First hole band in a continuum model of twisted bilayer MoSe₂ at 2°, with a 5 meV bias

Take a moiré period of 9.4 nm and a mass of 0.6 mₑ, rounded so that a wave p = (h, j), in reciprocal vectors 60° apart, costs 38|p|² = 38(h² + hj + j²) meV. Summing over g = (1, 0), (−1, 1), (0, −1), and with illustrative couplings, one valley's holes see −10 Σ cos(g·r + 145°) + 2.5 in layer 1 and −10 Σ cos(g·r − 145°) − 2.5 in layer 2. Tunnelling out of layer 2 multiplies by −9 Σ exp(iq·r), over q = (−1/3, −1/3), (2/3, −1/3), (−1/3, 2/3). Bloch vector k has p = k + G + K in layer 1 and k + G − K in layer 2, with K = (1/3, 1/3). G is any reciprocal vector. With bands E₁(k) ≤ E₂(k) ≤ …, bound the first one's width W and the gap Δ = min E₂ − max E₁, and test whether the band is topological.

Bounds not marked as approximate are rounded outwards (lower ones down, upper ones up), scaled squared distances up and margins down. Percentages and bounds on W and Δ come from the printed numbers.

The potential is at least −29.7 and the tunnelling at most 27 in norm, so H ≥ 38|p|² − 56.7. Using that on the waves beyond a cutoff, in the Schur complement, gives a lower matrix to set against Ritz's. At Γ and ±K, combine each wave with its turns by 120°, which takes (1, 0) to (−1, 1), and by 240°, weighted by 1, ωᵐ and ω²ᵐ, with ω = exp(2πi/3). H conserves this rotation index m, and the waves with |p|² ≤ 1/3 give these small matrices:

k | m | layer: diagonal entry | size of coupling | lowest level ≤ | with more waves
Γ | 0 | 1: 38/3 + 2.5 − 10 cos 145° ≈ 23.36; 2: 38/3 − 2.5 − 10 cos 145° ≈ 18.36 | 18 | 2.69 | [2.03, 2.04]
Γ | 1 | 1: 38/3 + 2.5 − 10 cos 265° ≈ 16.04; 2: 38/3 − 2.5 − 10 cos 265° ≈ 11.04 | 9 | 4.20 | [1.66, 1.67]
Γ | 2 | 1: 38/3 + 2.5 − 10 cos 25° ≈ 6.104; 2: 38/3 − 2.5 − 10 cos 25° ≈ 1.104 | 9 | −5.73 | [−6.44, −6.43]
K | 0 | 1: 38/3 + 2.5 − 10 cos 145° ≈ 23.36; 2: −2.5 | 9√3 | −9.82 | [−11.76, −11.75]
K | 1 | 1: 38/3 + 2.5 − 10 cos 25° ≈ 6.104 | – | 6.11 | [0.47, 0.48]
K | 2 | 1: 38/3 + 2.5 − 10 cos 265° ≈ 16.04 | – | 16.04 | [8.81, 8.82]
−K | 0 | 1: 2.5; 2: 38/3 − 2.5 − 10 cos 145° ≈ 18.358 | 9√3 | −7.06 | [−8.68, −8.67]
−K | 1 | 2: 38/3 − 2.5 − 10 cos 25° ≈ 1.104 | – | 1.11 | [−3.88, −3.87]
−K | 2 | 2: 38/3 − 2.5 − 10 cos 265° ≈ 11.04 | – | 11.04 | [5.54, 5.55]

In the whole zone |k| ≤ 1/√3, and one lower matrix serves for all levels below 3 if the omitted waves lie higher:

waves | omitted waves at least | upper − lower for E₁ and E₂ at the corners
24 | 38(√(13/3) − 1/√3)² − 56.7 ≈ 29 | up to about 0.56
42 | 38(√(19/3) − 1/√3)² − 56.7 ≈ 86 | up to about 0.017
72 | 38(√(31/3) − 1/√3)² − 56.7 ≈ 208 | up to about 5.2×10⁻⁵

The rotations and a mirror with complex conjugation leave 1/6 of the zone, a triangle with corners Γ = (0, 0), K′ = (2/3, −1/3) and K = (1/3, 1/3) (K′ is equivalent to −K). Cut it into cells, and let μ ≤ E₁ be the lower matrix's least eigenvalue. For any point c, μ − 38|k − c|² is concave in k, so its least value at the corners bounds the whole cell. With rounded entries, four triangles give E₁ ≥ −12.65:

corners | μ there | c | 38 × squared distance to c | least difference
Γ, (1/3, −1/6), (1/6, 1/6) | −6.44, −7.86, −9.58 | (0.2, 0.09) | 2.52, 1.88, 0.17 | −9.75
(1/6, 1/6), (1/3, −1/6), K | −9.58, −7.86, −11.76 | (0.33, 0.19) | 1.18, 4.79, 0.80 | −12.65
(1/3, −1/6), (1/2, 0), K | −7.86, −9.93, −11.76 | (0.33, 0.19) | 4.79, 1.25, 0.80 | −12.65
(1/3, −1/6), K′, (1/2, 0) | −7.86, −8.68, −9.93 | (0.54, −0.1) | 2.32, 1.56, 0.29 | −10.24

From above, freeze each cell's lowest state at its centre. Its energy is convex in k, so the corners prove E₁ ≤ −4.82:

corners | frozen state's energy there
Γ, (1/6, −1/12), (1/6, 1/6) | −5.15, −6.30, −7.87
(1/6, −1/12), (1/3, −1/6), (1/6, 1/6) | −6.26, −6.87, −8.02
(1/6, 1/6), (1/3, −1/6), K | −9.40, −4.82, −10.75
(1/3, −1/6), K′, K | −6.31, −5.06, −8.02

E₂ is bounded from below like E₁, after adding to the lower matrix a large multiple of the projector on the centre's lowest state, which has rank one. Conversely, E₁ ≤ −11.7537 at K, E₁ ≥ −6.4301 at Γ and E₂ ≤ −3.9829 at about (0.504, −0.252), found by the bisection below, so Δ ≤ 2.4472 and W ≥ 5.3236. The slack is the distance to that, as a share of it. Now bisect the worst cell repeatedly, each half keeping its parent's bound if that is better. Here the corner values and distances aren't rounded.

triangles, at most | min E₁ ≥ | max E₁ ≤ | min E₂ ≥ | W ≤ | slack | time
4 | −12.58 | −4.82 | −5.39 | 7.76 | 46% | 0.2 s
16 | −11.76 | −6.29 | −4.37 | 5.47 | 2.8% | 0.7 s
64 | −11.7572 | −6.4300 | −4.0075 | 5.3272 | 0.068% | 2.2 s
256 | −11.7572 | −6.4300 | −3.9830 | 5.3272 | 0.068% | 6.2 s

So 5.3236 ≤ W ≤ 5.3272 and 2.4470 ≤ Δ ≤ 2.4472 meV. The band is isolated, with Δ/W ≥ 0.45, and has m = 2, 0 and 0 at Γ, K and −K. Up to sign, their sum is the Chern number modulo 3, so it isn't zero.

As the bias (half of which is added to layer 1, and half taken from the last layer) varies from its 5 meV, these are the lowest state's m and the least margin by which it lies below the next:

bias | Γ | K | −K
0 | 2, by 7.8 | 0, by 8.4 | 0, by 8.4
5 | 2, by 8.0 | 0, by 12 | 0, by 4.7
15 | 2, by 9.0 | 0, by 20 | 1, by 1.5
40 | 2, by 10 | 0, by 33 | 1, by 10
80 | 2, by 11 | 0, by 34 | 1, by 11

So bands 1 and 2 touch at −K between 5 and 15.